Can one electron bind eight equal nuclei as a square antiprism? Bounding the critical charge with a few certificates

An electron moves around these fixed nuclei, whose positions in bohr are R times these (x, y, z):
  1: charge 1 at (0.71, 0, 0.42)
  2: charge 1 at (0, 0.71, 0.42)
  3: charge 1 at (−0.71, 0, 0.42)
  4: charge 1 at (0, −0.71, 0.42)
  5: charge 1 at (0.5, 0.5, −0.42)
  6: charge 1 at (−0.5, 0.5, −0.42)
  7: charge 1 at (−0.5, −0.5, −0.42)
  8: charge 1 at (0.5, −0.5, −0.42)
E(R) is the ground-state energy. In atomic units, without the constant repulsion between the nuclei, H = −∇²/2 + V, where V is the sum over the nuclei of −(charge)/(distance from the nucleus). Write Δ for ∇².

The nuclei repel with an energy C/R, where C, the sum of their inverse distances at R = 1, is just over 23.95. If every nucleus has charge Z ≤ 2 instead, and all distances are divided by Z, the total energy is Z²(E(R) + ZC/R). An atom and bare nuclei far apart have −Z²/2. So the shape is bound only if
  ZC < −R(E(R) + 1/2).
Variational calculations with many Gaussians find the right side largest near R = 2.3, where E ≈ −3.6732 makes it 7.298 (computed). So the condition can be met up to about Z = 0.305. The task is to prove, without a basis set, that the right side is at most K = 7.5 for every R up to 10.

A few values of R are enough. With lengths in units of R, R²H is the kinetic energy plus R times a fixed potential, so R²E(R) is a minimum of linear functions of R. It is therefore concave, and lies above its chords. It is 0 at R = 0. The claim is that it lies above the parabola −R²/2 − KR. If a proved bound E ≥ e puts it above by a margin
  m = R²(1/2 + e) + KR,
call √(2m) that point's radius. The chord between two points R₁ < R₂ stays above the parabola if R₂ − R₁ is at most the sum of their radii, since the tangent from each point touches the parabola one radius away. So it is enough to cover the range from 0 to 10 with intervals of these radii, the last of them centred at 10 or beyond.

The local energy of φ = exp(−S) is
  W = Hφ/φ = V + ΔS/2 − |∇S|²/2.
For any state ψ, integration by parts gives ⟨ψ|H − W|ψ⟩ = ∫|∇ψ − ψ∇φ/φ|²/2 ≥ 0, so E ≥ inf W (Barta's inequality). Here S must be finite inside the region. It may have cusps, but no kink across a surface, which would add a delta function to W. “Proved” means that W ≥ the bound was verified for all configurations by interval arithmetic on boxes, with 1/r as a coordinate far away, and with each pole bounded through its coefficient. Proved bounds on E, and their radii, are rounded down.

Terms that are alike share a coefficient, and are written as sums:
  Σ is over all the nuclei
  Σ_K is over the pairs (1, 2), (1, 4), (2, 3), (3, 4), (5, 6), (5, 8), (6, 7) and (7, 8), 1.0R apart
  Σ_L is over the pairs (1, 5), (1, 8), (2, 5), (2, 6), (3, 6), (3, 7), (4, 7) and (4, 8), 1.0R apart
  Σ_M is over the pairs (1, 3), (2, 4), (5, 7) and (6, 8), 1.4R apart
  Σ_T is over the triples (1, 2, 5), (1, 4, 8), (2, 3, 6), (3, 4, 7), (5, 6, 2), (5, 8, 1), (6, 7, 3) and (7, 8, 4)
  Σ_U is over the triples (1, 2, 3), (1, 4, 3), (2, 1, 4), (2, 3, 4), (5, 6, 7), (5, 8, 7), (6, 5, 8) and (6, 7, 8)
Inside a sum, a, b and d are the electron's distances from the first, second and third nucleus. So |∇a| = 1 and Δa = 2/a, and c = ∇a·∇b is the cosine of the angle between the directions to the two nuclei. Also r² = x² + y² + z².

Each new term in S comes from a scan of simple ones, with constants sized from the charges and the variational calculation at that R. Every candidate in turn is added, with all the coefficients roughly optimized, and one is picked by how much of the gap to the computed E it closes, with a penalty for its length. The other candidates shown are sampled afterwards, favouring those that gain, but leaving out any that beat it or nearly tie.

Round 1. Try R = 0.7. There E ≈ −9.56 (computed), which would allow a radius of 1.3. With only the term Σ(a), S loses too much of the margin. Try about 12 candidates for another term, including this one:
  term | best bound | radius
  ln(Σ(exp(−1.2a))) | −9.84 | 1.2
Keep ln(Σ(exp(−1.2a))).
With S = −0.04 Σ(a) − 3.4 ln(Σ(exp(−1.2a))), E ≥ −9.89 is proved.
So m = 0.7²(1/2 − 9.89) + 7.5×0.7 ≈ 0.649, and the radius is at least 1.13, which reaches from 0 to 1.83. The intervals now reach R = 1.83.

Round 2. Step beyond the intervals by about the last radius, and try R = 3. There E ≈ −2.912 (computed), which would allow a radius of 1.3. The terms so far give at best −3.081 (computed), which loses too much of the margin. Try about 100 candidates for another term, including these:
  term | best bound | radius
  Σ_M((a − b)⁴) | −3.017 | none
  ln(Σ(exp(−2a))) | −3.010 | none
  ln(Σ(1/(5 + a²))) | −3.059 | none
  Σ_U(abd/(a + b + d)³) | −3.056 | none
Keep ln(Σ(exp(−2a))). That is still too low, so try about 100 candidates for another term, including these:
  term | best bound | radius
  Σ_T(abd/(a + b + d)³) | −2.991 | 0.40
  Σ_T(ln(a² + b² + d²)) | −2.998 | 0.19
  √(2 + r²) | −2.979 | 0.61
  Σ_M(1/(a + b)) | −3.005 | none
Keep √(2 + r²). That is still too low, so try about 90 candidates for another term, including these:
  term | best bound | radius
  Σ_M((a − b)⁴) | −2.970 | 0.73
  Σ_L(1/(a² + b²)) | −2.977 | 0.64
  Σ_K(1/(a + b)) | −2.968 | 0.76
  Σ(ln(2 + a)) | −2.974 | 0.68
Keep Σ_K(1/(a + b)). That still loses over half of the margin, but a new term, picked from about 80 candidates, gains too little to keep.
With S = 0.07 Σ(a) − 1.24 ln(Σ(exp(−1.2a))) + 0.15 ln(Σ(exp(−2a))) + 0.27√(2 + r²) + 0.4 Σ_K(1/(a + b)), E ≥ −2.97 is proved.
So m = 3²(1/2 − 2.97) + 7.5×3 ≈ 0.270, and the radius is at least 0.73, which reaches from 2.27 to 3.73. That leaves a hole between 1.83 and 2.27.

Round 3. Try R = 2, inside the hole. There E ≈ −4.143 (computed), which would allow a radius of 0.93.
With S = 0.019 Σ(a) − 1.7 ln(Σ(exp(−1.2a))) + 0.17 ln(Σ(exp(−2a))) + 0.5√(2 + r²) + 0.09 Σ_K(1/(a + b)), E ≥ −4.186 is proved.
So m = 2²(1/2 − 4.186) + 7.5×2 ≈ 0.256, and the radius is at least 0.71, which reaches from 1.29 to 2.71. The intervals now reach R = 3.73.

Round 4. Step beyond the intervals by about the last radius, and try R = 4.4. There E ≈ −2.074 (computed), which would allow a radius of 2.2. The terms so far give at best −2.187 (computed), which loses too much of the margin. Try about 90 candidates for another term, including these:
  term | best bound | radius
  Σ_K(ln(3 + ab)) | −2.178 | 1.0
  ln(Σ(1/(10 + a)⁴)) | −2.141 | 1.6
  Σ_K(ln(1 + ab)) | −2.184 | 0.89
Keep ln(Σ(1/(10 + a)⁴)).
With S = −0.12 Σ(a) − 0.31 ln(Σ(exp(−1.2a))) + 0.04 ln(Σ(exp(−2a))) + 0.4√(2 + r²) + Σ_K(1/(a + b)) − 6 ln(Σ(1/(10 + a)⁴)), E ≥ −2.148 is proved.
So m = 4.4²(1/2 − 2.148) + 7.5×4.4 ≈ 1.09, and the radius is at least 1.47, which reaches from 2.93 to 5.87. The intervals now reach R = 5.87.

Round 5. Step beyond the intervals by about the last radius, and try R = 7. There E ≈ −1.400 (computed), which would allow a radius of 4.1.
With S = −0.07 Σ(a) − 0.5 ln(Σ(exp(−1.2a))) + 0.08 ln(Σ(exp(−2a))) + 0.3√(2 + r²) − 3 ln(Σ(1/(10 + a)⁴)), E ≥ −1.477 is proved.
So m = 7²(1/2 − 1.477) + 7.5×7 ≈ 4.63, and the radius is at least 3.04, which reaches from 3.96 to 10.04. The intervals now reach R = 10.04.

Round 6. The end of the range needs a certificate of its own, so try R = 10. There E ≈ −1.104 (computed), which would allow a radius of 5.4.
With S = −0.02 Σ(a) − 0.64 ln(Σ(exp(−1.2a))) + 0.1 ln(Σ(exp(−2a))) + 0.1√(2 + r²) − 1.8 ln(Σ(1/(10 + a)⁴)), E ≥ −1.159 is proved.
So m = 10²(1/2 − 1.159) + 7.5×10 ≈ 9.10, and the radius is at least 4.26, which reaches from 5.74 to 14.26. The intervals now reach R = 14.26.

These 6 certificates prove E(R) ≥ −1/2 − 7.5/R for all R ≤ 10. So at none of those sizes can one electron bind this shape if 0.314 ≤ Z ≤ 2, where the lower end is just over K/C. In particular, H₈⁷⁺ is not bound in this shape at any of these sizes.